The monomer–dimer gas on a two-dimensional net with coordination 3, 4 and 5

The infinite net has sites A, B and C in each cell (r₁,r₂). The bonds are A–B(−1,0), A–C, A–C(0,−1), B–B(0,1), B–C, B–C(0,−1) and their translates, where a bare letter means cell 0. Dimers cover bonds, no two sharing a site, with activity z = 1/4. Bound the pressure p = lim (ln Z)/N per site.

Bounds are rounded outwards (lower ones down, upper ones up). Gaps and percentages come from the printed numbers.

By Heilmann–Lieb the matching polynomial's roots are real, with squares x ≤ 4(5 − 1) = 16. So p is the mean of g(x) = ½ ln(1 + (1/4)x), whose derivatives alternate in sign. By Godsil, ⟨xᵏ⟩ counts closed walks of length 2k on the tree of self-avoiding paths.

From A, the paths of 1, 2, … steps number 3, 10, 34, 96, 264, and the closed walks of 2, 4, … steps 3, 3² + 4 + 2×3 = 19, 3³ + 2×3×10 + 4² + 2×3² + 34 = 155, then 1427 and 14027.
From B, the paths of 1, 2, … steps number 5, 16, 42, 120, 346, and the closed walks of 2, 4, … steps 5, 5² + 2 + 2×4 + 2×3 = 41, 5³ + 2×5×16 + 2² + 2×4² + 2×3² + 42 = 381, then 3753 and 38269.
From C, the paths of 1, 2, … steps number 4, 12, 38, 110, 302, and the closed walks of 2, 4, … steps 4, 4² + 2×2 + 2×4 = 28, 4³ + 2×4×12 + 2×2² + 2×4² + 38 = 238, then 2228 and 22036.
With one ring of 3 bonds per cell, the mean first departs from that on the tree of all non-reversing paths at k = 3: 260 − 6×1/3 = 258.

For k = 0, 1, …, the moments mₖ = ⟨xᵏ⟩ begin 1, 4, 88/3, 258, 7408/3, 74332/3, 768430/3, 8108840/3. The means of (16 − x)xᵏ begin 12, 104/3, 634/3, 4976/3, 14732, 140294.

A Gauss, Radau or Lobatto rule replaces the spectrum by a few weighted nodes with the same moments up to order K, fixing none, one or both ends of x's range as nodes. The others are the roots of a polynomial that is orthogonal under the weight which vanishes at those ends. The rule integrates a Hermite interpolant of g, whose remainder has one sign, so rules with a node at 0 give lower bounds and the others upper bounds.
K = 1: Lobatto gives (3/4) g(0) + (1/4) g(16), so p ≥ 0.201.
   Gauss gives g(4), so p ≤ 0.347.
K = 2: Radau gives (5/11) g(0) + (6/11) g(22/3), so p ≥ 0.284.
   Radau gives (54/59) g(26/9) + (5/59) g(16) ≈ 0.249 + 0.068, so p ≤ 0.317.
K = 3: Lobatto gives 0.3946 g(0) + 0.5742 g(317/52) + (193/6180) g(16) ≈ 0 + 0.2658 + 0.0251, so p ≥ 0.2909.
   Gauss, from the roots of 60x² − 633x + 772, gives 0.6648 g(1.407) + 0.3352 g(9.143) ≈ 0.1002 + 0.1994, so p ≤ 0.2996.
K = 4: Radau, from the roots of 386x² − 5196x + 13207, gives 0.2836 g(0) + 0.4816 g(3.401) + 0.2348 g(10.06) ≈ 0 + 0.14817 + 0.14758, so p ≥ 0.2957.
   Radau, from the roots of 3002x² − 28300x + 28887, gives 0.61238 g(1.1646) + 0.37675 g(8.2624) + 0.01087 g(16) ≈ 0.07824 + 0.21103 + 0.00875, so p ≤ 0.2981.
K = 5: Lobatto, from the roots of 28887x² − 360400x + 814922, gives 0.2600 g(0) + 0.46776 g(2.9665) + 0.268649 g(9.50968) + 0.003601 g(16) ≈ 0 + 0.129761 + 0.163488 + 0.002898, so p ≥ 0.29614.
   Gauss, from the roots of 11237x³ − 184092x² + 730822x − 422402, gives 0.4739 g(0.6942) + 0.346967 g(5.12647) + 0.179162 g(10.5620) ≈ 0.037920 + 0.143104 + 0.115749, so p ≤ 0.29678.
K = 6: Radau, from the roots of 211201x³ − 4111182x² + 22501082x − 30218113, gives 0.2091 g(0) + 0.39573 g(1.9966) + 0.253755 g(6.58210) + 0.14142 g(10.887) ≈ 0 + 0.080115 + 0.123435 + 0.092927, so p ≥ 0.29647.
   Radau, from the roots of 103775x³ − 1596762x² + 5774950x − 2906447, gives 0.4411 g(0.5985) + 0.35133 g(4.5879) + 0.206330 g(10.2004) + 0.001219 g(16) ≈ 0.03075 + 0.13422 + 0.13071 + 0.00098, so p ≤ 0.29666.

Gaps are relative to the last row's midpoint, p ≈ 0.297, and some odd K are skipped.
K | p ≥ | p ≤ | gap/p
6 | 0.29647 | 0.29666 | 0.064%
7 | 0.296509 | 0.296562 | 0.018%
8 | 0.296537 | 0.296553 | 0.0054%
10 | 0.2965423 | 0.2965438 | 0.00051%
12 | 0.29654282 | 0.29654296 | 4.7×10⁻⁵%
These rules and 15 exact moments took 2 s. The Mayer series begins 1/2 − 11/24 + 43/64 − 463/384 ≈ −0.4922, with growing terms from the second on. At K = 8, knowing only x ≤ 32 gives p ≤ 0.296558, and having no ceiling p ≤ 0.296562, which multiply the gap by 1.3 and 1.6.

The covered share of the sites is ρ = ⟨zx/(1 + zx)⟩. Its derivatives in x alternate too, and the rules without the top node are Padé approximants. These are the first few.
ρ ≤ 4z/(1 + 4z) = 0.5000
ρ ≥ 12z/(3 + 22z) ≥ 0.3529
ρ ≤ (240z + 772z²)/(60 + 633z + 772z²) ≤ 0.4062
ρ ≥ (4632z + 28384z²)/(1158 + 15588z + 39621z²) ≥ 0.3893
ρ ≤ (134844z + 1220248z² + 1267206z³)/(33711 + 552276z + 2192466z² + 1267206z³) ≤ 0.3950
K = 12 gives 0.3934918 ≤ ρ ≤ 0.3934936. The Bethe approximation, which ignores rings, gives p ≈ 0.29680, and that lies 0.087% of p above the upper bound.